Beyond T2 with three-electron density matrices: singlet BeO at 2.7 Å, (8e, 8o)

The bond is stretched from 1.34 to 2.7 Å. H is the Coulomb Hamiltonian of 8 electrons in the 8 natural orbitals of a ¹A₁ CASSCF/def2-TZVP solution, with 2 inner orbitals (2 a₁) kept full. This finite model is defined by its integrals in double precision, and its lower bounds say nothing about the continuum.

Orbitals (C2v labels; main atomic weights; outer means beyond the valence shells):
1 (a₁): O 2sσ
2 (b₁), 3 (b₂): O 2pπ
4 (a₁): σ; Be 2s 72%, O 2p 27%
5 (a₁): σ*; O 2p 70%, Be 2s 25%
6 (b₁), 7 (b₂): outer O pπ
8 (a₁): outer O sσ

The determinant Φ with occupations |22220000⟩ lies at −89.2257 hartree. E is H's lowest singlet eigenvalue, in millihartree (mEh) from there, and −E will be called the correlation energy. How much of the gap that the two-electron conditions leave do the four three-electron conditions close, and which of them matter?

Energy bounds are rounded outwards (lower ones down, upper ones up). The gaps and percentages that follow come from the printed numbers, except the last sentence's shares, which are rounded to add up to 100%.

⟨H⟩ is linear in the one- and two-electron density matrices (the moments), so its minimum under conditions that every state obeys is a lower bound, here certified in interval arithmetic. The minimizing moments are called the optimum. With annihilators a, occupations n = a†a and their total N, ⟨B†B⟩ ≥ 0 for any linear combination B of monomials aa (D), a†a† (Q) or a†a (G). For aaa (T1) or a†aa (T2), the three-electron terms cancel in ⟨B†B + BB†⟩ ≥ 0. The moments are spin-invariant, and obey the sum rules ⟨X(N − 8)⟩ = ⟨XS_z⟩ = 0 for X = 1 or a†a.

Full CI (492 ¹A₁ functions) gives a state Ψ with the leading weights |22220000⟩ 0.867, |22202000⟩ 0.080, |22022000⟩ 0.0069, |20222000⟩ 0.0069, |21120110⟩ 0.0059, |21211100⟩ 0.0038. Ψ proves E ≤ −156.7460 and is numerically exact, so a lower bound's gap to that is its own slack. With two-electron moments alone:
conditions | E ≥ | gap | gap over −E | seconds
DQG | −175.42 | 18.674 | 12% | 0.2
DQG+T1 | −166.34 | 9.594 | 6.1% | 0.5
DQG+T1+T2 | −157.451 | 0.705 | 0.45% | 2.6

T1 and T2 each ask only that a sum of two squares be positive. With three-electron moments as further unknowns, each square can be held positive alone: ⟨B†B⟩ ≥ 0 for B of type aaa (D3) and a†a†a† (Q3), which add up to T1, and a†aa (E3) and a†a†a (F3), which add up to T2. The sum rules, now also with X = a†a†aa, tie the 56 electron triples to the 28 pairs. The unknowns grow from 352 to 4,488, and the new conditions are matrices of these sizes, by spatial symmetry.
operators | a₁ | a₂ | b₁ | b₂
D3, Q3, spin 1/2 | 52 | 32 | 42 | 42
D3, Q3, spin 3/2 | 12 | 16 | 14 | 14
E3, F3, spin 1/2 | 160 | 96 | 128 | 128
E3, F3, spin 3/2 | 64 | 48 | 56 | 56

Each line below adds some of them to DQG+T1+T2. An eigenvalue is the least value of a condition's mean square over B with coefficients of norm 1, and the last column has those below −10⁻⁵ of the conditions left out, at the optimum found. That optimum is uncertified. Its three-electron moments do not enter ⟨H⟩ and need not be unique, so one violated inequality can sometimes be mended at no cost, even where the whole condition cannot.
added | E ≥ | gap over −E | share of the DQG+T1+T2 gap closed | seconds | eigenvalues
D3 and Q3 | −157.451 | 0.45% | 0% | 64 | E3 −0.0069, F3 −0.010
E3 | −156.962 | 0.14% | 69% | 68 | D3 −0.00001, Q3 −0.0016, F3 −0.0020
F3 | −157.043 | 0.19% | 58% | 77 | D3 −0.00045, Q3 −0.00002, E3 −0.00087
E3 and F3 | −156.7888 | 0.027% | 94% | 81 | Q3 −0.00001
all four | −156.7876 | 0.027% | 94% | 84 | –

With D3 and Q3, the optimum violates F3, for example on orbitals 3 [O 2pπ], 4 [σ], 5 [σ*], 6 [outer O pπ] and 8 [outer O sσ]. Take B₁ = a†₅↑a†₅↓a₄↓, B₂ = n₃↓a†₄↑, B₃ = n₆↓a†₄↑ and B₄ = a†₃↑a†₃↓a₈↓.
rounded mean of | Ψ | optimum
B₁†B₁ = n₄↓(1−n₅↑)(1−n₅↓) = n₄↓ − n₄↓n₅↑ − n₄↓n₅↓ + n₄↓n₅↑n₅↓ | 0.8887 | 0.8866
B₂†B₂ = n₃↓(1−n₄↑) | 0.0872 | 0.0867
B₃†B₃ = (1−n₄↑)n₆↓ | 0.0032 | 0.0043
B₄†B₄ = (1−n₃↑)(1−n₃↓)n₈↓ | 0.0006 | 0.0008
B₁†B₂ = −n₃↓a†₄↑a†₄↓a₅↓a₅↑ | 0.2669 | 0.2665
B₁†B₃ = −n₆↓a†₄↑a†₄↓a₅↓a₅↑ | 0.0028 | 0.0025
B₁†B₄ = a†₄↓a₅↓a₅↑a†₃↑a†₃↓a₈↓ = a†₃↑a†₃↓a†₄↓a₈↓a₅↓a₅↑ | 0.0015 | 0.0090
B₂†B₃ = n₃↓(1−n₄↑)n₆↓ | 0.0029 | 0.0041
B₂†B₄ = −a†₃↓a₄↑a₃↓a†₃↑a†₃↓a₈↓ = −a†₃↑a†₃↓a₈↓a₄↑ | 0.0006 | 0.0005
B₃†B₄ = −n₆↓a†₃↑a†₃↓a₈↓a₄↑ | 0.0000 | 0.0010
For B = B₁ − 3B₂ + 3B₃ − 5B₄, the last column gives ⟨B†B⟩ = 0.8866 + 9×0.0867 + 9×0.0043 + 25×0.0008 − 6×0.2665 + 6×0.0025 − 10×0.0090 − 18×0.0041 + 30×0.0005 − 30×0.0010 = −0.0372, against 0.0835 in Ψ. T2 lets this pass, because the optimum's ⟨BB†⟩ is about 34, which makes up for it. Imposing this 4×4 block alone gains next to nothing.

With E3, the optimum violates F3, for example on orbitals 1 [O 2sσ], 4 [σ] and 5 [σ*]. Take B₁ = a†₁↑a†₄↑a₅↓ and B₂ = a†₄↑a†₅↑a₁↓.
rounded mean of | Ψ | optimum
B₁†B₁ = (1−n₁↑)(1−n₄↑)n₅↓ = n₅↓ − n₁↑n₅↓ − n₄↑n₅↓ + n₁↑n₄↑n₅↓ | 0.0007 | 0.0005
B₂†B₂ = n₁↓(1−n₄↑)(1−n₅↑) | 0.0003 | 0.0001
B₁†B₂ = (1−n₄↑)a†₅↑a†₅↓a₁↓a₁↑ | 0.0000 | 0.0010
In the last column the cross term's size exceeds the Cauchy–Schwarz limit √(0.0005×0.0001) = 0.0002. For B = B₁ − B₂, ⟨B†B⟩ = 0.0005 + 0.0001 − 2×0.0010 = −0.0014, against 0.0010 in Ψ. T2 lets this pass, because the optimum's ⟨BB†⟩ is about 0.97, which makes up for it. Imposing this 2×2 block alone gains next to nothing.

With F3, the optimum violates E3, for example on orbitals 1 [O 2sσ], 2 [O 2pπ], 5 [σ*], 6 [outer O pπ] and 8 [outer O sσ]. Take B₁ = a†₅↓a₂↑a₁↓, B₂ = a†₅↓a₂↓a₁↑ and B₃ = a†₅↓a₈↑a₆↓.
rounded mean of | Ψ | optimum
B₁†B₁ = n₁↓n₂↑(1−n₅↓) = n₁↓n₂↑ − n₁↓n₂↑n₅↓ | 0.88073 | 0.87991
B₂†B₂ = n₁↑n₂↓(1−n₅↓) | 0.88034 | 0.87961
B₃†B₃ = (1−n₅↓)n₆↓n₈↑ | 0.00144 | 0.00128
B₁†B₂ = (1−n₅↓)a†₁↓a†₂↑a₂↓a₁↑ | −0.00109 | −0.00108
B₁†B₃ = (1−n₅↓)a†₁↓a†₂↑a₈↑a₆↓ | −0.01550 | −0.01551
B₂†B₃ = (1−n₅↓)a†₁↑a†₂↓a₈↑a₆↓ | 0.03125 | 0.03108
For B = B₁ − 2B₂ + 49B₃, the last column gives ⟨B†B⟩ = 0.87991 + 4×0.87961 + 2401×0.00128 + 4×0.00108 − 98×0.01551 − 196×0.03108 = −0.13571, against 0.21989 in Ψ. T2 lets this pass, because the optimum's ⟨BB†⟩ is about 247, which makes up for it. Imposing this 3×3 block alone gains next to nothing.

The optima can be compared with Ψ. In this selection, n with no arrow counts both spins, and S is an orbital's spin.
rounded mean of | Ψ | all four | DQG+T1+T2 | DQG
n₁ | 1.985 | 1.985 | 1.985 | 1.978
n₂, n₃ | 1.960 | 1.960 | 1.959 | 1.926
n₄ | 1.819 | 1.819 | 1.818 | 1.823
n₅ | 0.213 | 0.213 | 0.216 | 0.266
n₆, n₇ | 0.025 | 0.026 | 0.026 | 0.031
n₈ | 0.012 | 0.013 | 0.013 | 0.019
a†₅↑a†₅↓a₄↓a₄↑ | −0.270 | −0.270 | −0.269 | −0.249
a†₅↑a†₅↓a₂↓a₂↑ | −0.078 | −0.078 | −0.078 | −0.056
a†₆↑a†₆↓a₂↓a₂↑ | −0.065 | −0.065 | −0.065 | −0.070
S₂·S₆ | −0.010 | −0.010 | −0.010 | −0.011
S₄·S₅ | −0.006 | −0.006 | −0.006 | −0.005

So −156.7876 ≤ E ≤ −156.7460. The three-electron conditions divide the gap by about 0.705/0.0416 = 17, for 32 times the run time. What is left is the sum of the certificate's squares in Ψ. In the one found, before rounding, E3 holds 52%, F3 holds 44% and the others 4%.